Sturmian bounds for H₆⁵⁺ as a pentagonal pyramid

Nuclei 1–5 (charge 1) are at height z = 0, 2.55 from the z axis, at azimuths 0°, 72°, …, 288°; nucleus 6 (charge 1) is at (0,0,2.4). They are held fixed. An electron in ℝ³, at distances r₁, …, r₆ from them, has H = −½Δ − 1/r₁ − … − 1/r₆ in atomic units. We enclose its ground energy E.

Bounds are rounded outwards (lower ones down, upper ones up), and the ratios Mv/v up for E's lower bound and down for its upper one. Gaps and percentages of −E come from the printed bounds.

The point group C₅v makes the sites within {1–5} equivalent. The table gives the distances Rᵢⱼ, the potential of the other charges Zⱼ, and ⟨H⟩ (rounded up) in each nucleus's own 1s orbital. Distances, overlaps and matrices are shown rounded, but used unrounded.
site | to 1 | to 2 | to 3 | to 4 | to 5 | to 6 | Σ Zⱼ/Rᵢⱼ | 1s energy
1 | 0 | 2.998 | 4.85 | 4.85 | 2.998 | 3.50 | 1.37 | −1.85
6 | 3.50 | 3.50 | 3.50 | 3.50 | 3.50 | 0 | 1.43 | −1.92
Site 6 gives E ≤ −1.92, and merging all 6 units of charge gives E ≥ −18.

In the inner product of −½Δ + k²/2, k/rᵢ = Σₙ Pᵢₙ/n, where Pᵢₙ projects on the n² Sturmians of shell n about site i (hydrogen orbitals, all with exponent k). So H ≥ −k²/2 exactly when K = Σ ZᵢPᵢₙ/n is at most k (Birman–Schwinger). Past shell N, replacing 1/n by 1/(N+1) raises K and gives a lower bound on E, while replacing it by 0 gives an upper bound. As Σₙ Pᵢₙ = 1, either leaves a finite matrix.

For N = 1, K ≤ 3 + ½Σ ZᵢPᵢ₁, and that sum's nonzero eigenvalues are those of Mᵢⱼ = S(Rᵢⱼ)Zⱼ, with the overlap S(R) = (1+kR)e^(−kR). For a positive v, the top one lies between the least and greatest (Mv)ᵢ/vᵢ (Collatz–Wielandt). At k = 3.55, S(2.998) = 0.00028 and the rest are under 0.0005. With v = 1 the greatest ratio is 1.001. So K ≤ 3 + 1.001/2 ≤ 3.55, and E ≥ −6.30125.
For the upper bound, K ≥ Σ ZᵢPᵢ₁. At k = 1.27, S(2.998) = 0.107, S(3.50) = 0.064 and S(4.85) = 0.015. Here are M, with its columns summed over equivalent sites, and a v:
M | 1–5 | 6 | v | Mv/v
1 | 1.244 | 0.064 | 1 | 1.307
6 | 0.319 | 1 | 1 | 1.318
So K reaches 1.307 ≥ 1.27, and E ≤ −0.80645.

More shells, with k tuned, give these bounds in interval arithmetic. Only functions invariant under C₅v are needed, as the ground state is positive.
N | functions | tail 6/(N+1) | lower | upper | gap/(−E) | time
1 | 2 | 3 | −6.13 | −0.83 | 246% | 30 ms
2 | 7 | 2 | −3.57 | −1.17 | 111% | 20 ms
3 | 16 | 3/2 | −2.61 | −1.59 | 47% | 20 ms
4 | 30 | 6/5 | −2.29 | −1.92 | 17% | 20 ms
6 | 78 | 6/7 | −2.183 | −2.123 | 2.8% | 30 ms
8 | 162 | 2/3 | −2.168 | −2.143 | 1.2% | 60 ms
12 | 473 | 6/13 | −2.1608 | −2.1539 | 0.32% | 0.3 s
16 | 1040 | 6/17 | −2.1594 | −2.1562 | 0.15% | 1.2 s
20 | 1940 | 2/7 | −2.1588 | −2.1570 | 0.083% | 4.1 s
From N = 12 to 20 the gap falls like N^−2.6. The upper bound passes site 6's −1.92 by N = 6. An uncertified Ritz calculation in 294 Gaussians gives −2.1581.

A cut only misprices the weight beyond it. Here, uncertified, are the N = 20 trial state's weights ⟨Pᵢₙ⟩ in percent, the Gaussians' ⟨1/rᵢ⟩ = −∂E/∂Zᵢ, and the same derivative of the N = 2 lower bound.
site | n=1 | 2 | 3 | 4 | 5 | 6 | n>6 | ⟨1/rᵢ⟩ | at N=2
1 | 7.6 | 12.1 | 21.2 | 26.9 | 18.7 | 6.6 | 6.9 | 0.400 | 1.20
6 | 15.6 | 19.9 | 25.9 | 23.3 | 9.5 | 1.9 | 3.9 | 0.516 | 1.03
So ⟨−½Δ⟩ ≈ −2.158 + 5×0.400 + 0.516 ≈ 0.36. Cutting only some sites from 12 shells to 2 drops the lower bound from −2.161 to −3.556 for {1–5} (65% of −E) and −2.238 for {6} (3.6%).

Taking one nucleus away, with the others fixed, releases its repulsion less the rise in E:
removed | N | new E | repulsion lost | net energy released
1 | 10 | [−1.854, −1.842] | [1.3650, 1.3651] | [1.048, 1.063]
6 | 16 | [−1.7787, −1.7750] | [1.4278, 1.4279] | [1.0440, 1.0496]
These bounds don't decide whether losing 1 or 6 releases most.